⁵¹V in the f7/2–p3/2–f5/2–p1/2 shell model with a surface delta force, spin 7/2

⁵¹V is modelled as three protons outside an inert ⁴⁸Ca core, in the finite basis of the orbits 0f7/2, 1p3/2, 0f5/2 and 1p1/2 at ε = 0, 3.5, 4.7 and 6 MeV. They interact only through the surface delta force −4πA δ(Ω₁₂), with all radial integrals set to 1 and A = 0.5 MeV. Bound E, the lowest of the 27 levels with spin I = 7/2.

Bounds are rounded outwards (lower ones down, upper ones up). Gaps come from the printed numbers, and each set of other percentages is rounded to sum to 100%, counting any unlisted rest.

Some diagonal elements of the interaction V, in MeV:
f7/2–f7/2, J = 0, 2, 4, 6: −2.00, −0.48, −0.23, −0.12
f7/2–p3/2, J = 2…5: −1.03, 0, −0.32, 0
f7/2–f5/2, J = 1…6: 0, −0.11, 0, −0.26, 0, −0.70
p3/2–p3/2, J = 0, 2: −1.00, −0.20
p3/2–f5/2, J = 1…4: 0, −0.17, 0, −0.57
f5/2–f5/2, J = 0, 2, 4: −1.50, −0.34, −0.14
Between J = 0 pairs in f7/2, p3/2, f5/2, p1/2, V ≈ [−2.00, −1.41, −1.73, −1.00; −1.41, −1.00, −1.22, −0.71; −1.73, −1.22, −1.50, −0.87; −1.00, −0.71, −0.87, −0.50].

Average over all determinants of (f7/2)³. Pair counts times means of the unrounded V are 3·(−0.286) for f7/2–f7/2. With Σε = 0, this centroid, taken without regard to spin, is −0.86.

H is the sum over 3 pairs of V + (ε₁ + ε₂)/2, whose lowest eigenvalues are at least −3.277 (J = 0), −1.350 (J = 2), −0.482 (J = 4) and −0.162 (J = 6). So E ≥ 3·(−3.277) ≥ −9.84. By Sasaki's bound one pair state holds at most (3 − 1)/2 = one pair, so filling the multiplets gives E ≥ 1·(−3.277) + 2·(−1.350) ≥ −5.98.

Minimizing ⟨H⟩ over two-body density matrices that obey necessary conditions gives a lower bound. Coupled to good angular momentum, the matrix has 94 entries, with ⟨I²⟩ = 63/4 (which fixes the spin only on average). D, Q and G require ⟨O†O⟩ ≥ 0 for O = aa, a†a† and a†a, and T1 and T2 require ⟨O†O + OO†⟩ ≥ 0 for a†a†a† and a†a†a, in blocks labelled by the rank of O. Where a row's optimum clearly violates a block not yet imposed, one is named.
conditions | blocks, largest size | E ≥ | gap | violated eigenvalue | time
D | 7, 8 | −5.46 | 160% | G(3): −0.15 | 20 ms
DQ | 14, 8 | −5.46 | 160% | G(3): −0.15 | 30 ms
DG | 15, 13 | −3.54 | 51% | T2(3/2): −0.068 | 60 ms
DQG | 22, 13 | −3.54 | 51% | T2(3/2): −0.068 | 70 ms
+T1 | 31, 28 | −3.54 | 51% | T2(3/2): −0.068 | 0.2 s
+T2 | 41, 89 | −3.27 | 36% | – | 2 s
From above, diagonalization (80 states, 8 ms) gives −2.63. So −3.27 ≤ E ≤ −2.63 MeV, with the lower bound from the +T2 row, whose own certificate isn't printed. Gaps to that upper bound are shares of 1.77 MeV, the trial state's gain below the centroid.

In the trial state, the DQG certificate's squares make up its gap of 0.91 MeV (G 96%, D 4%). Of its 8 G blocks, these matter most. Listed, from unrounded values, are the lowest eigenvalue at the DQ optimum, the MeV lost if the block is dropped, its squares' value in the trial state, and the main transitions in its leading square.
block | eigenvalue | loss | value | transitions
(3) | −0.15 | 0.56 | 0.46 | 21% f5/2→f7/2, 20% p1/2→f7/2, 13% p3/2→f7/2
(1) | −0.05 | 0.14 | 0.06 | 43% f5/2→f7/2, 19% f5/2→p3/2, 13% p3/2→f5/2
(5) | −0.03 | 0.072 | 0.31 | 34% f5/2→f7/2, 31% p3/2→f7/2, 26% f7/2→f7/2
(2) | −0.04 | 0.019 | 0.04 | 25% f5/2→p3/2, 20% f5/2→f7/2, 17% p3/2→f5/2

The orbits' occupations (uncertified), and the number of pairs in the fullest J = 0 state:
optimum | f7/2 | p3/2 | f5/2 | p1/2 | pairs
DQ | 2.55 | 0.20 | 0.21 | 0.05 | 1.61
DQG | 2.76 | 0.11 | 0.11 | 0.02 | 1.15
+T1 | 2.76 | 0.11 | 0.11 | 0.02 | 1.15
+T2 | 2.81 | 0.09 | 0.08 | 0.02 | 1.01
diagonalization | 2.86 | 0.07 | 0.06 | 0.01 | 0.76

The lowest level of each of these spins, with the same H, has these two lower bounds and upper bound:
I | DQG | +T2 | E ≤
1/2 | −4.01 | −3.99 | 2.21
3/2 | −3.92 | −3.86 | −1.33
5/2 | −3.77 | −3.63 | −1.65
7/2 | −3.54 | −3.27 | −2.63
9/2 | −3.20 | −2.80 | −0.90
11/2 | −2.66 | −2.21 | −1.00
13/2 | −1.98 | −1.49 | 2.71
These figures can't order I = 1/2, 3/2, 5/2 or 9/2 against I = 7/2. Above the I = 7/2 level, I = 11/2 lies at 0.42 to 2.27 and I = 13/2 lies at 1.14 to 5.98 MeV.